Two spinless fermions in a double well, in one dimension

Two spinless fermions (ħ = m = 1) move in the continuum on the whole line, in the potential v(x) = −3/cosh²((x + 1)/0.75) − 2/cosh²((x − 1)/0.75). They have the Rydberg-dressed repulsion w(r) = 2/[1 + r⁶]. E is the lowest level.

Bounds, including those on v and orbital energies, are rounded outwards (lower ones down, upper ones up). Gaps come from the printed numbers.

Cutting the line at ±7 with Neumann conditions can only lower E, and v ≥ −0.001 outside. With one or two particles out there, their repulsion dropped and the rest bounded as below, the energy is at least −1.882 − 0.001 = −1.883 or −2 × 0.001 = −0.002. So a lower bound for |x| < 7 holds on the whole line, up to −1.883.

Inside the cuts, orbitals 1 to 6 have energies of at least −1.882, −1.085, −0.121, 0.031, 0.079, 0.289. Dropping w gives E ≥ −1.882 − 1.085 = −2.967.

A preliminary trial state gives E ≤ −2.77. Bazley's inequality w ≥ P[P(w + c)⁻¹P]⁻¹P − c holds for any projection P and shift c > 0. If P keeps the orbital products with energy under the cutoff −2.77 + c, all others stay at or above −2.77, and a finite matrix gives the bound. For the orbitals (1,2) alone, ⟨w⟩ ≈ 0.518 − 0.260 ≈ 0.258 would become 1/1.195 − 0.7 ≈ 0.137 at c = 0.7. The cutoff −2.07 keeps one state and gives −2.830. The best trial state's main configurations in the first eight orbitals have these uncertified weights.
orbitals | energy | in that matrix's lowest state | in the best trial state (hard-wall orbitals)
(1,2) | −1.882 − 1.085 = −2.967 | 1.0000 | 0.9720
(1,3) | −1.882 − 0.121 = −2.003 | left out | 0.0102
(2,3) | −1.085 − 0.121 = −1.206 | left out | 0.0076
(1,5) | −1.882 + 0.079 = −1.803 | left out | 0.0015
(2,5) | −1.085 + 0.079 = −1.006 | left out | 0.0014
(1,4) | −1.882 + 0.031 = −1.851 | left out | 0.0013
(1,6) | −1.882 + 0.289 = −1.593 | left out | 0.0011
all others | – | under 0.0005 | 0.0049

Rayleigh–Ritz with walls at ±7 gives upper bounds, and gaps are relative to w's effect, 0.192.
c | cutoff | Neumann states | lower | upper | gap | time
0.7 | −2.07 | 1 | −2.83 | −2.70 | 68% | 30 ms
1.5 | −1.27 | 6 | −2.797 | −2.733 | 33% | 30 ms
3 | 0.23 | 21 | −2.782 | −2.763 | 9.9% | 40 ms
5 | 2.23 | 53 | −2.7770 | −2.7718 | 2.7% | 40 ms
10 | 7.23 | 132 | −2.77561 | −2.77520 | 0.21% | 50 ms
30 | 27.23 | 446 | −2.775448 | −2.775411 | 0.019% | 0.24 s
With fewer states, Neumann cuts at ±2 give −3.167 inside and −2.760 outside, and walls there give −2.225. Neumann cuts at ±4 give −2.778 inside and −1.887 outside, and walls there give −2.773. Altogether −2.775448 ≤ E ≤ −2.775411.

Other repulsions give:
w | E
0.2/[1 + r⁶] | [−2.94158, −2.94157]
0.5/[1 + r⁶] | [−2.90727, −2.90725]
1/[1 + r⁶] | [−2.85688, −2.85686]
3/[1 + r⁶] | [−2.71197, −2.71191]